Band minimum with Rashba spin–orbit coupling, in an oblique lattice with plane group p1

A spin-½ particle in the infinite plane has H = p² + 0.6 p₁σy − 0.6 p₂σx + V, where p₁ and p₂ are the components of −i∇ along ∇x and across it (on the side of ∇y), and

V = 0.3 C₁ − 0.3 C₂ − 0.2 C₃
C₁ = cos x
C₂ = sin y
C₃ = cos(x + y)

The coordinates are the phases bᵢ·r of the cell's reciprocal basis, so ∇² = ∂x² + 0.5∂x∂y + 1.25∂y², with energies in units of ħ²b₁²/2m. Reciprocal vectors G = (h, j) have integer entries, and |G|² = h² + 0.5hj + 1.25j². Bound its least energy E₁ over all Bloch vectors. Γ is the point k = 0.

Bounds are rounded outwards (lower ones down, upper ones up), and squared distances are rounded up. Percentages come from the printed numbers.

Term by term V ≥ −(0.3×1 + 0.3×1 + 0.2×1) = −0.8, and subdividing the cell proves V ≥ v = −0.698. First bound E₀, the least energy of p² + V, whose eigenfunction is positive and so fully symmetric.

function | t = p² | mean square
f₁ = 1 | 0 | 1
f₂ = cos x | 1 | 1/2
f₃ = cos y | 1.25 | 1/2
f₄ = sin y | 1.25 | 1/2
f₅ = sin(x − y) | 1.75 | 1/2
f₆ = cos(x + y) | 2.75 | 1/2
f₇ = sin(x + y) | 2.75 | 1/2
f₈ = cos 2x | 4 | 1/2
f₉ = cos(2x + y) | 6.25 | 1/2

C₁f₁ = f₂
C₂f₁ = f₄
C₃f₁ = f₆
Vf₁ = 0.3 f₂ − 0.3 f₄ − 0.2 f₆
C₁f₂ = (1/2) f₁ + (1/2) f₈
C₂f₂ = −(1/2) f₅ + (1/2) f₇
C₃f₂ = (1/2) f₃ + (1/2) f₉
Vf₂ = 0.15 f₁ − 0.1 f₃ + 0.15 f₅ − 0.15 f₇ + 0.15 f₈ − 0.1 f₉

Orthogonal to f₁ and f₂, p² + V ≥ t + v ≥ 1 − 0.698 = 0.302. So E = −0.119 is a lower bound if the Schur complement of p² + V − E on f₁ and f₂ is nonnegative. Each other function lowers that by at most the product of its couplings over t + v − E, which leaves [[a, b], [b, c]], with
a = 0.119 − 0.045/0.671 − 0.02/2.171 ≥ 0.0427
c = 0.5595 − 0.005/0.671 − 0.01125/1.171 − 0.01125/2.171 − 0.01125/3.421 − 0.005/5.671 ≥ 0.533
b = 0.15
As a > 0 and ac ≥ b², E₀ ≥ −0.119. From above, f₁ + u f₂ has energy (0.3 u + 0.5 u²)/(1 + 0.5 u²), and u = −0.29 gives E₀ ≤ −0.043. More functions give −0.0865 ≤ E₀ ≤ −0.0864.

Without V the least energy is min [p² − 0.6 |p|] = −0.09, so E₁ ≥ −0.788. Multiplying the minimizing spinor plane wave by that eigenfunction gives E₁ ≤ E₀ − 0.09 ≤ −0.176. Completing squares, H = (p₁ + 0.3σy)² + (p₂ − 0.3σx)² − 0.18 + V. A gauge field, even a matrix one, can't bring the kinetic energy below that of the spinor's modulus, so this diamagnetic inequality gives E₁ ≥ E₀ − 0.18 ≥ −0.267. Or give a share s of p² to the spin terms and the rest to V, and add the two parts' least energies. These rows include the best of s = 0.1, 0.2, …, 0.9:

s | spin part ≥ | lattice part ≥ | E₁ ≥
0.3 | −0.300 | −0.121 | −0.421
0.5 | −0.180 | −0.163 | −0.343
0.7 | −0.129 | −0.242 | −0.371

The equal energies at ±k (time reversal) leave 1/2 of the zone, a polygon with corners (5/38, −10/19), (−5/38, 10/19), (23/38, −8/19), (15/38, 8/19) and (15/38, −11/19). Keep 82 spinor waves, and use H ≥ p² − 0.6 |p| − 0.698 on the rest, with |p| ≥ |G| − max |k|, in a Schur complement at energy 0.5, to get a lower matrix. Cut the domain into cells, and let μ be the lower matrix's least eigenvalue at k, which is at most the lowest band there. For any point c, μ − |k − c|² is concave in k, so its least value at the corners bounds the whole cell. With rounded entries, eight triangles give E₁ ≥ −0.258:

corners | μ there | c | squared distance to c | least difference
(0, 0), (−5/38, 10/19), (15/38, 8/19) | −0.121, −0.150, −0.139 | (0.12, 0.29) | 0.137, 0.104, 0.115 | −0.258
(5/38, −10/19), (0, 0), (5/19, −1/19) | −0.150, −0.121, −0.187 | (0.2, −0.26) | 0.103, 0.099, 0.065 | −0.253
(5/38, −10/19), (23/38, −8/19), (15/76, −11/38) | −0.150, −0.139, −0.195 | (0.32, −0.4) | 0.068, 0.079, 0.024 | −0.219
(5/38, −10/19), (23/38, −8/19), (15/38, −11/19) | −0.150, −0.139, −0.139 | (0.36, −0.48) | 0.061, 0.072, 0.012 | −0.211
(15/76, −11/38), (23/38, −8/19), (5/19, −1/19) | −0.195, −0.139, −0.187 | (0.35, −0.23) | 0.033, 0.087, 0.040 | −0.228
(5/19, −1/19), (0, 0), (15/38, 8/19) | −0.187, −0.121, −0.139 | (0.26, 0.17) | 0.062, 0.126, 0.114 | −0.253
(5/19, −1/19), (1/2, 0), (15/38, 8/19) | −0.187, −0.155, −0.139 | (0.32, 0.15) | 0.061, 0.048, 0.108 | −0.248
(5/19, −1/19), (23/38, −8/19), (1/2, 0) | −0.187, −0.139, −0.155 | (0.4, −0.19) | 0.033, 0.086, 0.065 | −0.225

Ritz's value at about (0.256, −0.228), found by the bisection below, gives E₁ ≤ −0.196244. The slack is the distance to the best upper bound, as a share of E₀ − E₁ ≈ 0.110. Now bisect the worst cell repeatedly, each half keeping its parent's bound if that is better. Here the corner values and distances aren't rounded.

method | E₁ ≥ | slack | time
diamagnetic | −0.267 | 64% | –
sharing, s = 0.5 | −0.343 | 133% | –
three triangles | −0.493 | 270% | 21 ms
eight triangles | −0.255 | 53% | 80 ms
30 triangles | −0.210 | 13% | 0.3 s
120 triangles | −0.196260 | 0.015% | 1.4 s

So −0.196260 ≤ E₁ ≤ −0.196244. At Γ the band is at least −0.121, so the minimum isn't there. The spin terms gain between 1.21 and 1.23 times what they do without V. At other couplings:

spin–orbit terms times | E₀ − E₁ | without V | a near-best k
0.5 | [0.026, 0.027] | 0.023 | (0.10, −0.12)
1 | [0.109, 0.110] | 0.090 | (0.26, −0.23)
1.5 | [0.263, 0.264] | 0.203 | (0.42, 0.29)